Replacing the long-range repulsion in a 12-dot piece of the triangular lattice by a short-range lower bound

The dots, with one orbital each, lie on a triangular grid:

   1   2
 3   4       5   6
       7   8   9
    10      11  12

The 17 nearest-neighbour bonds are 1–2, 3–4, 5–6, 7–8–9, 11–12, 1–3, 1–4, 2–4, 4–7, 5–8, 5–9, 6–9, 7–10, 8–11, 9–11 and 9–12. The Hamiltonian is H = −t Σ hᵢⱼ + U Σ nᵢ↑nᵢ↓ + Σ Vᵢⱼnᵢnⱼ, where hᵢⱼ = Σσ (c†ᵢσ cⱼσ + h.c.) hops along a bond. Here t = 1 and U = 20, so energies are in units of t. The last sum has each pair of dots once. At r spacings apart, Vᵢⱼ is 4/r rounded to 0.01.

E₀ is the lowest energy of this finite extended Hubbard model with three electrons. How much of the repulsion can a short-range model keep, while staying below it as an operator?

Bounds are rounded outwards (lower ones down, upper ones up), and the uniform repulsion W is rounded down. Errors come from the printed numbers.

Up to one-body terms the repulsion is ½Σᵢⱼ Vᵢⱼnᵢnⱼ, with Vᵢᵢ = U. Some of its rows are:
dot 1: 20.00, 4.00, 4.00, 4.00, 1.51, 1.11, 2.00, 1.51, 1.15, 1.51, 1.11, 0.92
dot 2: 4.00, 20.00, 2.31, 4.00, 2.31, 1.51, 2.31, 2.00, 1.51, 1.51, 1.33, 1.11
dot 3: 4.00, 2.31, 20.00, 4.00, 1.33, 1.00, 2.31, 1.51, 1.11, 2.00, 1.15, 0.92
dot 4: 4.00, 4.00, 4.00, 20.00, 2.00, 1.33, 4.00, 2.31, 1.51, 2.31, 1.51, 1.15
dot 5: 1.51, 2.31, 1.33, 2.00, 20.00, 4.00, 2.31, 4.00, 4.00, 1.51, 2.31, 2.00
dot 6: 1.11, 1.51, 1.00, 1.33, 4.00, 20.00, 1.51, 2.31, 4.00, 1.15, 2.00, 2.31

Put xᵢ = nᵢ − ρᵢ, with ρ = (0.37, 0.14, 0.25, 0.24, 0.28, 0.29, 0.12, 0.27, 0.34, 0.07, 0.32, 0.31) rounded from the density of H's numerical ground state, so that Σxᵢ = 0; all eigenvalues below are on such neutral vectors. If V − W is positive semidefinite on them, dropping ½x·(V − W)x can only lower the energy. This is Onsager's argument, and it leaves the repulsion W and a one-body potential. The simpler model's ground state, tried in the full H, also gives an upper bound. A uniform on-site W can be as large as V's least eigenvalue, 14.397, whose charge pattern is (0.04, 0.11, 0.12, −0.38, 0.20, −0.16, 0.54, −0.55, 0.24, −0.20, 0.22, −0.16). With W = 14.39, the dropped term's mean in H's numerical ground state is spread over V's eigenvectors as follows.

eigenvalue v | ⟨x²⟩ along it | ½(v − 14.39)⟨x²⟩
14.397 | 0.2205 | 0.001
14.959 | 0.2411 | 0.069
15.134 | 0.2787 | 0.104
15.397 | 0.2890 | 0.146
15.666 | 0.2933 | 0.187
16.374 | 0.2100 | 0.208
17.340 | 0.1827 | 0.269
18.061 | 0.1735 | 0.318
19.602 | 0.1550 | 0.404
20.972 | 0.1036 | 0.341
26.954 | 0.0296 | 0.186

A small semidefinite program then chooses, for each of three ranges, a W that is positive semidefinite on neutral vectors and makes that mean nearly least, and V − W ⪰ 0 is checked exactly after rounding. The longest-ranged W is not shown. The table has each entry where some W isn't 0.

dot or pair | V | W on-site | W up to one bond
1 | 20.00 | 15.74 | 18.19
2 | 20.00 | 14.17 | 16.95
3 | 20.00 | 14.86 | 17.28
4 | 20.00 | 15.01 | 16.57
5 | 20.00 | 15.38 | 17.08
6 | 20.00 | 15.63 | 17.56
7 | 20.00 | 12.94 | 16.90
8 | 20.00 | 12.98 | 16.61
9 | 20.00 | 14.95 | 17.80
10 | 20.00 | 16.63 | 17.40
11 | 20.00 | 15.47 | 17.40
12 | 20.00 | 15.50 | 17.64
1–2 | 4.00 | 0 | 1.83
1–3 | 4.00 | 0 | 1.86
1–4 | 4.00 | 0 | 1.63
2–4 | 4.00 | 0 | 1.12
3–4 | 4.00 | 0 | 1.20
4–7 | 4.00 | 0 | 1.21
5–6 | 4.00 | 0 | 1.76
5–8 | 4.00 | 0 | 1.19
5–9 | 4.00 | 0 | 1.67
6–9 | 4.00 | 0 | 1.87
7–8 | 4.00 | 0 | 1.27
7–10 | 4.00 | 0 | 1.45
8–9 | 4.00 | 0 | 1.46
8–11 | 4.00 | 0 | 1.25
9–11 | 4.00 | 0 | 1.75
9–12 | 4.00 | 0 | 1.90
11–12 | 4.00 | 0 | 1.91

Each interacting model's energy is certified by Cholesky factorization in every spin sector, in about 0.06 s. The best determinant found, with Sᶻ = 3/2, gives −1.689, which is 0.546 above the last row's upper bound. Errors are measured from that bound, as shares of this correlation energy.

W | largest eigenvalue of V − W | dropped term's mean in H's state | Σ⟨nᵢ↑nᵢ↓⟩ in the simpler model | E₀ ≥ | E₀ ≤ | lower bound's error
none (Hartree) | 26.95 | 17.896 | 0.80 | −27.471 | 17.243 | 4622%
uniform on-site | 12.56 | 2.233 | 0.005 | −5.301 | −1.539 | 562%
on-site | 11.91 | 1.599 | 0.01 | −4.520 | −1.395 | 418%
up to one bond | 5.24 | 0.395 | 0.01 | −2.698 | −2.127 | 85%
up to two bonds | 3.28 | 0.204 | 0.01 | −2.461 | −2.204 | 41%
all of V | 0.00 | 0.000 | 0.01 | −2.236 | −2.235 | –

A lower bound loses the dropped mean plus whatever the simpler model gains by relaxing: in the row “on-site”, 1.599 + 0.686 = 2.285. Cutting V off in the fluctuations x, while keeping the one-body potential, isn't safe. Taking U alone or U and the bonds' Vᵢⱼ as W leaves least eigenvalues of −5.60 and −5.72 in V − W, and gives energies of about 1.453 and −1.868, both above E₀.